The spectral gap from a supersymmetric partner

(a) On the line let W = x³ + x − 1/2 and H₋ = −d²/dx² + W² − W′. Bound the gap Δ above its ground state.
(b) As in (a), with W = x³ + x − 3/2.
(c) As in (a), with W = x³ + x − 2.

Bounds are rounded outwards (lower ones down, upper ones up). Percentages come from the rounded numbers as printed.

(a) With Q = d/dx + W, H₋ = Q†Q annihilates the normalizable exp(−∫W). QQ† has the same spectrum without that zero, so Δ is the lowest level of H = QQ† = −d²/dx² + V, with V = W² + W′. Here V = x⁶ + 2x⁴ − x³ + 4x² − x + 5/4.

As H = H₋ + 2W′ and
  2W′ − 2 = 6x² ≥ 0
the Bakry–Émery bound is Δ ≥ 2.

For real w(x), integrating ‖ψ′ + wψ‖² by parts gives H = A†A + U, with A = d/dx + w and U = V + w′ − w². As A†A ≥ 0, Δ ≥ inf U, and a number lies under U if the difference can be written with no negative term.

With w = ax, U = x⁶ + 2x⁴ − x³ + (4 − a²)x² − x + a + 5/4, and inf U is largest near a = 1.88. For w = 2x,
  w′ = 2 and w² = 4x²
  U = x⁶ + 2x⁴ − x³ − x + 13/4
  U − 21/8 = x⁶ + 2x⁴ − x³ − x + 5/8 = (x − 1/2)²[x²(x + 1/2)² + (9/4)(x + 1/3)² + x²/4] + (9/16)(x − 1)² ≥ 0
so Δ ≥ 21/8 > 2.62.

With w = bx + a, U = x⁶ + 2x⁴ − x³ + (4 − b²)x² − (2ab + 1)x − a² + b + 5/4, and inf U is largest near a = −0.274 and b = 2.22. For w = 56x/25 − 7/25,
  w′ = 56/25 and w² = 3136x²/625 − 784x/625 + 49/625
  U = x⁶ + 2x⁴ − x³ − 636x²/625 + 159x/625 + 8529/2500
  U − 81/25 = (x + 2/5)²[(x − 3/5)²[(x + 1/5)² + 39/25] + (x − 27/50)² + 57/87500] + (47/21875)(x + 39/10)² ≥ 0
so Δ ≥ 81/25 = 3.24.

No orthogonality is needed for an upper bound on the partner. Take ψ = φ = e^(−4(x − 1/8)²/3), so that ψ′/φ = 1/3 − 8x/3. Averaging over the normalized φ², x is Gaussian with mean 1/8 and variance 3/16, so ⟨x⟩ = 1/8, ⟨x²⟩ = 13/64, ⟨x³⟩ = 37/512, ⟨x⁴⟩ = 505/4096 and ⟨x⁶⟩ = 32581/262144. Then
  kinetic = ⟨64x²/9 − 16x/9 + 1/9⟩ = 13/9 − 2/9 + 1/9 = 4/3
  potential = ⟨x⁶ + 2x⁴ − x³ + 4x² − x + 5/4⟩ = 32581/262144 + 505/2048 − 37/512 + 13/16 − 1/8 + 5/4 = 586181/262144
and Δ ≤ 4/3 + 586181/262144 < 3.57.

So 3.24 ≤ Δ ≤ 3.57, a gap of 9.3% of Δ itself. Numerically (uncertified) Δ ≈ 3.542. On the same scale the lower bounds 2.00, 2.62 and 3.24 miss it by 44%, 26% and 8.5%, and the upper by 0.79%.

(b) Here V = x⁶ + 2x⁴ − 3x³ + 4x² − 3x + 13/4.

As H = H₋ + 2W′ and
  2W′ − 2 = 6x² ≥ 0
the Bakry–Émery bound is Δ ≥ 2.

With w = ax², U = x⁶ + (2 − a²)x⁴ − 3x³ + 4x² + (2a − 3)x + 13/4, and inf U is largest near a = 1.50. For w = x²,
  w′ = 2x and w² = x⁴
  U = x⁶ + x⁴ − 3x³ + 4x² − x + 13/4
  U − 3 = x⁶ + x⁴ − 3x³ + 4x² − x + 1/4 = (x − 1/2)² + (3/4)x²(x − 2)² + x⁶ + x⁴/4 ≥ 0
so Δ ≥ 3.

With w = kx³ + bx + a, U = (1 − k²)x⁶ + (2 − 2bk)x⁴ − (2ak + 3)x³ + (−b² + 3k + 4)x² − (2ab + 3)x − a² + b + 13/4, and inf U is largest near a = −0.757, b = 2.00 and k = 0.526. For w = 11x³/20 + 81x/40 − 31/40,
  w′ = 33x²/20 + 81/40 and w² = 121x⁶/400 + 891x⁴/400 − 341x³/400 + 6561x²/1600 − 2511x/800 + 961/1600
  U = 279x⁶/400 − 91x⁴/400 − 859x³/400 + 2479x²/1600 + 111x/800 + 7479/1600
  U − 93/20 = (x − 1)²[(279/400)x²(x + 1)² + (75/208)(x + 13/50)² + 1049x²/1300] + 7x²/200 ≥ 0
so Δ ≥ 93/20 = 4.65.

Take ψ = φ = e^(−3(x − 1/3)²/2), so that ψ′/φ = 1 − 3x. Averaging over the normalized φ², x is Gaussian with mean 1/3 and variance 1/6, so ⟨x⟩ = 1/3, ⟨x²⟩ = 5/18, ⟨x³⟩ = 11/54, ⟨x⁴⟩ = 67/324 and ⟨x⁶⟩ = 1403/5832. Then
  kinetic = ⟨9x² − 6x + 1⟩ = 5/2 − 2 + 1 = 3/2
  potential = ⟨x⁶ + 2x⁴ − 3x³ + 4x² − 3x + 13/4⟩ = 1403/5832 + 67/162 − 11/18 + 10/9 − 1 + 13/4 = 19853/5832
and Δ ≤ 3/2 + 19853/5832 = 28601/5832 < 4.905.

So 4.650 ≤ Δ ≤ 4.905, a gap of 5.3% of Δ itself. Numerically (uncertified) Δ ≈ 4.8506. On the same scale the lower bounds 2.000, 3.000 and 4.650 miss it by 59%, 38% and 4.1%, and the upper by 1.1%.

(c) Here V = x⁶ + 2x⁴ − 4x³ + 4x² − 4x + 5.

As H = H₋ + 2W′ and
  2W′ − 2 = 6x² ≥ 0
the Bakry–Émery bound is Δ ≥ 2.

With w = ax², U = x⁶ + (2 − a²)x⁴ − 4x³ + 4x² + (2a − 4)x + 5, and inf U is largest near a = 1.39. For w = 3x²/2,
  w′ = 3x and w² = 9x⁴/4
  U = x⁶ − x⁴/4 − 4x³ + 4x² − x + 5
  U − 19/4 = x⁶ − x⁴/4 − 4x³ + 4x² − x + 1/4 = (x − 1)²[x²(x + 1)² + (1/4)(x − 1)² + 3x²/2] ≥ 0
so Δ ≥ 19/4 = 4.75.

With w = kx³ + bx + a, U = (1 − k²)x⁶ + (2 − 2bk)x⁴ − (2ak + 4)x³ + (−b² + 3k + 4)x² − (2ab + 4)x − a² + b + 5, and inf U is largest near a = −1.01, b = 1.76 and k = 0.615. For w = 3x³/5 + 7x/4 − 1,
  w′ = 9x²/5 + 7/4 and w² = 9x⁶/25 + 21x⁴/10 − 6x³/5 + 49x²/16 − 7x/2 + 1
  U = 16x⁶/25 − x⁴/10 − 14x³/5 + 219x²/80 − x/2 + 23/4
  U − 143/25 = (x − 1)²[(x − 1/8)²[(16/25)(x + 9/8)² + 214/195] + (256/975)(x + 7/256)²] + 3x²/400 ≥ 0
so Δ ≥ 143/25 = 5.72.

Take ψ = φ = e^(−3(x − 1/2)²/2), so that ψ′/φ = 3/2 − 3x. Averaging over the normalized φ², x is Gaussian with mean 1/2 and variance 1/6, so ⟨x⟩ = 1/2, ⟨x²⟩ = 5/12, ⟨x³⟩ = 3/8, ⟨x⁴⟩ = 19/48 and ⟨x⁶⟩ = 319/576. Then
  kinetic = ⟨9x² − 9x + 9/4⟩ = 15/4 − 9/2 + 9/4 = 3/2
  potential = ⟨x⁶ + 2x⁴ − 4x³ + 4x² − 4x + 5⟩ = 319/576 + 19/24 − 3/2 + 5/3 − 2 + 5 = 2599/576
and Δ ≤ 3/2 + 2599/576 = 3463/576 < 6.013.

So 5.720 ≤ Δ ≤ 6.013, a gap of 4.9% of Δ itself. Numerically (uncertified) Δ ≈ 5.9206. On the same scale the lower bounds 2.000, 4.750 and 5.720 miss it by 66%, 20% and 3.4%, and the upper by 1.6%.